Glauber dynamics of the Ising antiferromagnet in a field on the square lattice

Every site of the square lattice (each site has 4 neighbours) has a spin + or −. A configuration's weight has a factor 3/5 per bond with equal spins and 2 per +. At rate 1 each site is redrawn given the rest. Bound the generator's least nonzero decay rate Δ, for all large periodic systems whose sides are multiples of 6 cells.

All bounds and ranges are rounded outwards (lower limits down, upper ones up). The percentage width comes from the printed bounds.

Dobrushin's bound. A one-site difference between two coupled copies heals at rate 1. It spreads to a neighbour no faster than its influence, the total variation by which it changes that neighbour's law. So Δ ≥ 1 − Σ influence. Throughout, outside neighbours are treated as independent, even if shared or adjacent, which only adds cases. A site's law, as one neighbour (the partner) changes, with one row for each value of its odds:
other neighbours | odds +:− without the partner | P(+) if the partner is +, − | influence (decimals rounded up)
+++ | 54:125 | 162/787, 18/43 | 0.2128
++− | 6:5 | 18/43, 2/3 | 32/129
+−− | 10:3 | 2/3, 50/59 | 32/177
−−− | 250:27 | 50/59, 1250/1331 | 0.0917
Here 1 − (4·32/129) gives Δ ≥ 1/129.

Pairs. Minus the generator is a sum H of projectors hₓ = 1 − (conditional average over site x), which commute unless adjacent, so H² ≥ H + Σ{h,h′} over bonds. Also {h,h′} ≥ −c(h + h′), with c the two sites' maximal correlation given the rest. The largest distinct values:
their odds without each other | joint weights | c²
6:5, 6:5 | [[36,50], [50,25]] | 1600²/(86·75·86·75) = 1024/16641
So the largest c equals the largest influence, and this gains nothing on Dobrushin.

The coefficient of h may depend on the other sites, which h leaves alone. An exact check shows {h,h′} + ah + a′h′ ≥ 0 with these a, listed by the site's odds without its partner, for partner +, −:
54:125 → 0.221, 0.211; 250:27 → 0.083, 0.221; 6:5 → 0.224, 0.279; 10:3 → 0.162, 0.267
Over its bonds, a site's a add up to 4·0.221 = 0.884 amid ++++; 0.211 + 3·0.224 = 0.883 amid +++−; 2·0.279 + 2·0.162 = 0.882 amid ++−−; 0.083 + 3·0.267 = 0.884 amid +−−−; 4·0.221 = 0.884 amid −−−−. The largest possible sum is 0.884, so Δ ≥ 0.116.

Clusters. A semidefinite program shares the products in H² among the bonds and the connected sets of k sites, so that each set's Σb{h,h′} + Σah is ≥ 0 for every boundary. Then Δ ≥ 1 − Σa, summed over the sets that contain a site.
k | shapes | boundary cases | Δ ≥ (each a constant) | Δ ≥ (each a depends on the neighbours) | unknowns in the latter | seconds
2 | 1 | 10 | 0.00774 | 0.119 | 8 | 0.01
3 | 1 | 40 | 0.0480 | 0.142 | 27 | 0.08
4 | 3 | 149 | 0.0723 | 0.151 | 61 | 1
5 | 4 | 663 | 0.109 | 0.159 | 153 | 35
Without the positive products of non-neighbours, k = 5 gives 0.146.

Upper bound. Δ ≤ ⟨H²⟩/⟨H⟩ for any test function. Take Σεₓuₓ, with u = 1, −1 on +, − and ε alternating in sign. With dₓ = hₓuₓ, the ratio is 1 + 2Σ_bonds Re(ε*ε′)⟨dd′⟩/Σ_sites |ε|²⟨d²⟩. Each average lies between its extremes over all boundary conditions of a surrounding patch:
patch | ⟨d²⟩ | ⟨dd′⟩ | Δ ≤
8 sites (0.01 s) | 0.564 to 0.837 | 0.119 to 0.19 | 0.432
10 sites (0.01 s) | 0.588 to 0.816 | 0.122 to 0.182 | 0.402
14 sites (0.01 s) | 0.615 to 0.802 | 0.129 to 0.176 | 0.357
20 sites (0.4 s) | 0.672 to 0.798 | 0.135 to 0.168 | 0.324
Per cell, the last is 1 + (−4·0.135)/(0.798). So 0.159 ≤ Δ ≤ 0.324, a width of 51% of the upper bound.